Exactly solvable pieces for the spin-1/2 Heisenberg model on the frustrated bilayer square lattice, J = (1, 1, 1)

Spins 1/2 sit on the infinite frustrated bilayer square lattice. Its 2D cell has two sites (A1, A2), and A1(1,0) is A1 shifted by (1,0) cells. Each cell's nine bonds form three symmetry classes:
class 1, J₁ = 1: A1–A1(1,0), A1–A1(0,1), A2–A2(1,0), A2–A2(0,1) (in a layer, making separate nets)
class 2, J₂ = 1: A1–A2 (rungs, making dimers)
class 3, J₃ = 1: A1–A2(1,0), A1–A2(−1,0), A1–A2(0,1), A1–A2(0,−1) (diagonals between the layers, making separate nets)
H = Σ J Sᵢ·Sⱼ counts each bond once, with ħ = 1. Bound the ground-state energy per site, e.

Decimal bounds are rounded outwards (lower ones down, upper ones up). Gaps and percentages come from the printed numbers.

Let cₖ be the mean of ⟨S·S⟩ over class k. The classes have 2, 1/2 and 2 bonds per site, so e = 2c₁ + (1/2)c₂ + 2c₃. An operator inequality on a small piece, averaged over its symmetry copies, constrains c₁, c₂ and c₃ in any state. Minimizing e under such constraints gives a lower bound. A piece's sites are numbered as listed, and a sum of spins shares its letter with its quantum number.

Single bonds allow −3/4 ≤ c₁, c₂, c₃ ≤ 1/4, so e ≥ −27/8, with the optimum c = (−3/4, −3/4, −3/4).

Stars.
(a) On the nine-arm star {A1, A2, A1(1,0), A1(−1,0), A1(0,1), A1(0,−1), A2(1,0), A2(−1,0), A2(0,1), A2(0,−1)}, K = S₂+…+S₁₀ and T = S₁+K give S₁·K = (1/2)T(T+1) − (1/2)K(K+1) − 3/8, with minimum −11/4 at (K, T) = (9/2, 4) (next −9/4 at (7/2, 3), then −7/4 at (5/2, 2)). Its bonds 1–3, 1–4, 1–5, 1–6 (class 1), 1–2 (class 2) and 1–7, 1–8, 1–9, 1–10 (class 3) give 4c₁ + c₂ + 4c₃ ≥ −11/4, which the last optimum's −27/4 violates.
By (a), e = (1/2)(4c₁ + c₂ + 4c₃) ≥ −11/8, now at c = (−1/4, −1/4, −3/8).

Simplices.
(b) On the triangle {A1, A2, A2(1,0)}, T = S₁+S₂+S₃ gives S₁·S₂ + S₁·S₃ + S₂·S₃ = (1/2)T(T+1) − 9/8, with minimum −3/4 at T = 1/2 (next 3/4 at 3/2). Its bonds 2–3 (class 1), 1–2 (class 2) and 1–3 (class 3) give c₁ + c₂ + c₃ ≥ −3/4, which the last optimum's −7/8 violates.
The new optimum also rests on a piece of an earlier kind.
(c) On the eight-arm star {A1, A1(1,0), A1(−1,0), A1(0,1), A1(0,−1), A2(1,0), A2(−1,0), A2(0,1), A2(0,−1)}, K = S₂+…+S₉ and T = S₁+K give S₁·K = (1/2)T(T+1) − (1/2)K(K+1) − 3/8, with minimum −5/2 at (K, T) = (4, 7/2) (next −2 at (3, 5/2), then −3/2 at (2, 3/2)). Its bonds 1–2, 1–3, 1–4, 1–5 (class 1) and 1–6, 1–7, 1–8, 1–9 (class 3) give 4c₁ + 4c₃ ≥ −5/2, which the last optimum's −5/2 just meets.
By (c) and (b), e = (3/8)(4c₁ + 4c₃) + (1/2)(c₁ + c₂ + c₃) ≥ −15/16 − 3/8 = −21/16, now at c = (−1/4, −1/8, −3/8).

Complete multipartite pieces.
(d) On the square {A1, A1(1,0), A2, A2(1,0)} (opposite corners first), K = S₁+S₂, L = S₃+S₄ and T = K+L give K·L = (1/2)T(T+1) − (1/2)L(L+1) − (1/2)K(K+1), with minimum −2 at (K, L, T) = (1, 1, 0) (next −1 at (1, 1, 1)). Its bonds 1–3, 2–4 (class 2) and 1–4, 2–3 (class 3) give 2c₂ + 2c₃ ≥ −2, which the last optimum's −1 satisfies.
They gain nothing, as c = (−1/4, −1/8, −3/8) still satisfies all 9 inequalities kept for these pieces. The others aren't listed here.

Pieces with weighted inner bonds.
(e) On the four-triangle windmill {A1, A1(1,0), A2(1,0), A1(−1,0), A2(−1,0), A1(0,1), A2(0,1), A1(0,−1), A2(0,−1)}, K = S₂+S₃, L = S₄+S₅, M = S₆+S₇, N = S₈+S₉, P = K+L+M+N and T = S₁+P give 2S₁·P + S₈·S₉ + S₆·S₇ + S₄·S₅ + S₂·S₃ = T(T+1) − P(P+1) + (1/2)N(N+1) + (1/2)M(M+1) + (1/2)L(L+1) + (1/2)K(K+1) − 15/4, with minimum −4 at (K, L, M, N, P, T) = (0, 0, 0, 1, 1, 1/2), (0, 0, 1, 1, 2, 3/2), (0, 1, 1, 1, 3, 5/2) and (1, 1, 1, 1, 4, 7/2) (next −3), up to swapping like groups of sites. Its four class-1, four class-2 and four class-3 bonds, counted with their weights, give 8c₁ + 4c₂ + 8c₃ ≥ −4, which the last optimum's −11/2 violates.
By (c) and (e), e = (1/4)(4c₁ + 4c₃) + (1/8)(8c₁ + 4c₂ + 8c₃) ≥ −5/8 − 1/2 = −9/8, now at c = (−3/8, 1/4, −1/4).

Trial states give upper bounds.
Put the whole cell up, reversing with each step along the first or second axis. Then 4 of 4, 0 of 1 and 4 of 4 bonds are antiparallel, so c = (−1/4, 1/4, −1/4) and e ≤ −7/8 = −0.875.
On each antiparallel bond, with i up and j down, now apply exp(−2iθ SˣᵢSʸⱼ), and write s = sin θ, u = cos θ. These gates commute, and a partner of spin S shortens a site's mean spin by u^(2S). Summing 2S over a site's partners gives m = 8. With g = uᵐ⁻¹, a gated bond's ⟨S·S⟩ is multiplied by gᵢgⱼ + s(gᵢ + gⱼ), and any other's by u^(2S) for each partner that its ends don't share:
  c₁ = −(1/4)u¹⁴ − (1/2)su⁷
  c₂ = 1/4
  c₃ = −(1/4)u¹⁴ − (1/2)su⁷
At s = 0.13, c ≈ (−0.2831, 0.25, −0.2831) and e ≤ −1.0074.

Each row keeps the pieces above it, except in the last column. Gaps run from the exact fractions above to the −1.0074 of the gated state, relative to its magnitude.
pieces added | inequalities kept for these pieces (the strongest for each left side) | e ≥ | gap | e ≥ from these and single bonds
single bonds | 6 | −3.3750 | 235% | −3.3750
stars | 19 | −1.3750 | 36% | −1.3750
simplices | 1 | −1.3125 | 30% | −1.8750
complete multipartite pieces | 9 | −1.3125 | 30% | −1.5938
pieces with weighted inner bonds | 91 | −1.1250 | 12% | −1.1250
The last column also rests on:
  2c₁ + 2c₂ ≥ −2, from equal weights on the square {A1, A2(1,0), A2, A1(1,0)} (opposite corners first)
  8c₁ + 8c₃ ≥ −5, from equal weights on the complete bipartite graph of 2 + 8 sites {A1, A2, A1(1,0), A1(−1,0), A1(0,1), A1(0,−1), A2(1,0), A2(−1,0), A2(0,1), A2(0,−1)}
  for simplices, e = (3/2)(−c₂) + 2(c₁ + c₂ + c₃) ≥ −3/8 − 3/2 = −15/8
  for complete multipartite pieces, e = (1/8)(2c₂ + 2c₃) + (1/8)(2c₁ + 2c₂) + (7/32)(8c₁ + 8c₃) ≥ −1/4 − 1/4 − 35/32 = −51/32
  for pieces with weighted inner bonds, e = (1/2)(−c₂) + (1/4)(8c₁ + 4c₂ + 8c₃) ≥ −1/8 − 1 = −9/8
Of the inequalities kept in all rows together, 113 aren't printed above, as no bound in the table needs them.

So −1.1250 ≤ e ≤ −1.0074. The gated state leaves slack 0.2352 in (c) and 0.4704 in (e). Multiplied by 1/4 and 1/8, that is 50% and 50% of the gap of 0.1176. With e ≤ −1.0074, single bonds and the lettered inequalities force c₂ ≥ 0.014.